Rydberg blockade on an 8×6 array, at detuning Δ = 0.5

48 atoms sit on a square grid of spacing 1:
  1  2  3  4  5  6
  7  8  9 10 11 12
 13 14 15 16 17 18
 19 20 21 22 23 24
 25 26 27 28 29 30
 31 32 33 34 35 36
 37 38 39 40 41 42
 43 44 45 46 47 48
A radius of 2.1 blockades 220 pairs. No such pair may be doubly excited. In units of half the Rabi frequency, H = −Σ σˣᵢ − Δk on the allowed configurations, where k counts excited atoms and Δ = 0.5. Bound the lowest energy E₀.

Bounds, including those on Hψ/ψ, ⟨k⟩ and the cliques' levels, are rounded outwards (lower ones down, upper ones up). Widths come from the printed bounds.

Keeping the blockade only inside the cliques {1,7,8,13}, {2,3,4,9}, {5,6,11,12}, {10,15,16,17,22}, {14,19,20,21,26}, {18,24}, {23,28,29,30,35}, {25,31}, {27,32,33,34,39}, {36,41,42,48}, {37,38,43,44}, {40,45,46,47} enlarges the space, which can only lower the energy. Each clique is then a superatom whose drive grows as √size, with lowest level −(0.5 + √(0.25 + 4×5))/2 = −2.5, −(0.5 + √(0.25 + 4×4))/2 > −2.266 and −(0.5 + √(0.25 + 4×2))/2 > −1.687, so E₀ ≥ −4×2.5 − 6×2.266 − 2×1.687 = −26.97. Keeping it inside the larger parts {1…24} and {25…48}, with 1303 and 1303 states, certified diagonalization gives E₀ ≥ −9.925 − 9.925 = −19.85.

Off-diagonal elements are ≤ 0, so E₀ ≥ min Hψ/ψ for any ψ > 0 (Barta). The N(k) configurations with k excitations leave at most F(k) atoms free to be excited. Take ψ = 0.51ᵏ. Then Hψ/ψ (last column) is lowest for an excited set that leaves the most free:
k | N | such a set | F | −k/0.51 − 0.5k − 0.51F ≥
0 | 1 | {} | 48 | −24.48
1 | 48 | {1} | 42 | −23.89
2 | 908 | {1,6} | 36 | −23.29
3 | 8764 | {1,4,12} | 31 | −23.2
4 | 46,778 | {1,5,9,18} | 26 | −23.11
5 | 140,320 | {1,4,12,15,19} | 21 | −23.02
6 | 231,032 | {1,4,12,14,25,43} | 16 | −22.93
7 | 196,380 | {1,4,12,15,19,32,43} | 12 | −23.35
8 | 77,052 | {1,5,9,18,19,22,32,43} | 8 | −23.77
9 | 11,300 | {1,4,12,14,22,25,30,33,43} | 4 | −24.19
10 | 442 | {1,4,12,14,22,25,30,33,41,43} | 0 | −24.61
So this ψ gives E₀ ≥ −24.61. From above, ψ = 0.45ᵏ weights the rows by N×0.2025ᵏ, mostly k = 1 (3.7%), k = 2 (14.0%), k = 3 (27.4%), k = 4 (29.6%), k = 5 (18.0%), k = 6 (6.0%) and k = 7 (1.0%). The unrounded weights give ⟨k⟩ ≥ 3.655, so E₀ ≤ −(0.5 + 2/0.45)⟨k⟩ ≤ −18.07.

Now let ψ be any function of k. Barta gives E₀ ≥ −23.16 if every ratio r(k) = ψ(k+1)/ψ(k) has F(k)r(k) ≤ 23.16 − 0.5k − k/r(k−1). Rounding each down:
  r(0) = 23.16/48 → 0.482
  r(1) = (23.16 − 0.5 − 1/0.482)/42 → 0.49
  r(2) = (23.16 − 1 − 2/0.49)/36 → 0.502
  r(3) = (23.16 − 1.5 − 3/0.502)/31 → 0.505
  r(4) = (23.16 − 2 − 4/0.505)/26 → 0.509
  r(5) = (23.16 − 2.5 − 5/0.509)/21 → 0.516
  r(6) = (23.16 − 3 − 6/0.516)/16 → 0.533
  r(7) = (23.16 − 3.5 − 7/0.533)/12 → 0.543
  r(8) = (23.16 − 4 − 8/0.543)/8 → 0.553
  r(9) = (23.16 − 4.5 − 9/0.553)/4 → 0.596
and finally 23.16 − 5 − 10/0.596 ≈ 1.4 ≥ 0. This is a tridiagonal eigenproblem with squared off-diagonals (k+1)F(k) = 48, 84, 108, 124, 130, 126, 112, 96, 72, 40. Rayleigh's upper bound replaces F(k) by its mean (k+1)N(k+1)/N(k), giving 48, 75.7, 86.9, 85.4, 75.0, 59.3, 41.7, 25.1, 11.9, 3.91.

Barta's and Rayleigh's bounds, each optimized separately, with parameters counted after symmetry and widths relative to the 13.12 that driving provably gains below −5:
  ψ(k), from the two tridiagonal eigenvalues (10 parameters): [−23.16, −18.12], 38%
The larger parts do better from below, and narrow that to [−19.85, −18.12], 13%.

Elsewhere ψ(k) gives [−9.35, −8.44] at Δ = −4, [−20.65, −16.41] at Δ = 0, [−32.50, −24.97] at Δ = 2 and [−201.99, −200.19] at Δ = 20. For large Δ the ends approach −10Δ − 40/Δ and −10Δ − 3.91/Δ.